Ranking 4 shapes of H₈⁷⁺

Shape I: Sites 1–8 are fixed in the xy plane at (0,1), (1,1), (1,2), (1,3), (2,0), (2,1), (2,2) and (3,2), in units of 1.6.
Shape II: Sites 1–8 are fixed in the xy plane at (0,0), (0,1), (1,1), (2,1), (2,2), (3,2), (4,2) and (4,3), in units of 1.6.
Shape III: Sites 1–8 are fixed in the xy plane at (0,0), (1,0), (1,1), (1,2), (2,1), (2,2), (3,1) and (4,1), in units of 1.6.
Shape IV: Sites 1–8 are fixed in the xy plane at (0,0), (1,0), (1,1), (2,0), (2,1), (3,0), (3,1) and (4,1), in units of 1.6.
Each site holds a proton. An electron in ℝ³ has H = −½Δ − Σ Zᵢ/rᵢ in atomic units, Zᵢ being the 8 charges and rᵢ its distances to them. How do I, II, III and IV rank by the ground energy E, and by E + U with the nuclear repulsion U?

Bounds are rounded outwards (lower ones down, upper ones up). Differences and the percentage come from the printed bounds.

First, each one's point group, its repulsion, and the upper bound from an atomic orbital exp(−Zᵢrᵢ) on the best site:
I (C₄h): U = 8/1.6 + 6/√5.12 + 4/3.2 + 8/√12.8 + 2/√25.6 is in [11.5330, 11.5331]. Site 2 feels the potential 3/1.6 + 2/2.26 + 1/3.2 + 1/3.58 ≈ 3.35, and gives E ≤ −3.61.
II (C₂h): U = 7/1.6 + 4/√5.12 + 2/3.2 + 5/√12.8 + 2/√20.48 + 2/√25.6 + 2/√33.28 + 1/√43.52 + 2/√51.2 + 1/8 is in [9.9053, 9.9054]. Site 4 feels the potential 2/1.6 + 1/2.26 + 1/3.2 + 2/3.58 + 1/4.53 ≈ 2.78, and gives E ≤ −3.13.
III (Cs): U = 8/1.6 + 5/√5.12 + 3/3.2 + 6/√12.8 + 1/√20.48 + 1/4.8 + 3/√25.6 + 1/√43.52 is in [10.9980, 10.9981]. Site 5 feels the potential 3/1.6 + 2/2.26 + 1/3.2 + 1/3.58 ≈ 3.35, and gives E ≤ −3.61.
IV (C₂h): U = 9/1.6 + 6/√5.12 + 4/3.2 + 4/√12.8 + 2/4.8 + 2/√25.6 + 1/√43.52 is in [11.6082, 11.6083]. Site 4 feels the potential 3/1.6 + 2/2.26 + 1/3.2 + 1/3.58 ≈ 3.35, and gives E ≤ −3.61.

By Lieb's monotonicity theorem, E can't fall if none of the 28 distances shrinks.
E(IV) ≤ E(II): sending IV's sites 1–8 to II's 1, 2, 3, 5, 4, 6, 7, 8 stretches R₁₄ from 3.2 to 4.53, R₁₆ from 4.8 to 5.77, R₁₇ from 5.06 to 7.16, R₁₈ from 6.60 to 8, R₂₄ from 1.6 to 3.58, R₂₅ from 2.26 to 3.2 and 8 more.

Write E = −k²/2. Relative to −½Δ + k²/2, each k/rᵢ has the eigenvalue 1/n on the nth shell of Sturmians (hydrogen orbitals with exponent k) about its site. Raising these to 1/(N+1) past shell N can only strengthen the attraction, and dropping them only weaken it, so finite matrices enclose E (Birman–Schwinger). The table has these enclosures, and how many of the 6 pairs they order.
N | I | II | III | IV | by E | by E+U | time
2 | [−5.79, −2.33] | [−5.73, −1.94] | [−5.78, −2.24] | [−5.80, −2.35] | 0 | 0 | 0.2 s
4 | [−4.28, −3.57] | [−3.87, −2.77] | [−4.18, −3.34] | [−4.28, −3.49] | 0 | 2 | 0.2 s
6 | [−4.16, −4.04] | [−3.58, −3.22] | [−4.00, −3.77] | [−4.12, −3.92] | 4 | 5 | 0.5 s
9 | [−4.138, −4.118] | [−3.515, −3.461] | [−3.964, −3.935] | [−4.088, −4.062] | 6 | 6 | 2.9 s

With the best bounds above, the differences in E are IV − I in [0.030, 0.076], III − IV in [0.098, 0.153] and II − III in [0.420, 0.503]. So I < IV < III < II. The widest enclosure is 9.0% of the least difference between I and II, 0.603. Despite a smaller U, I binds the electron better than IV. The differences in E + U are III − II in [0.589, 0.673], I − III in [0.331, 0.382] and IV − I in [0.105, 0.152]. So II < III < I < IV.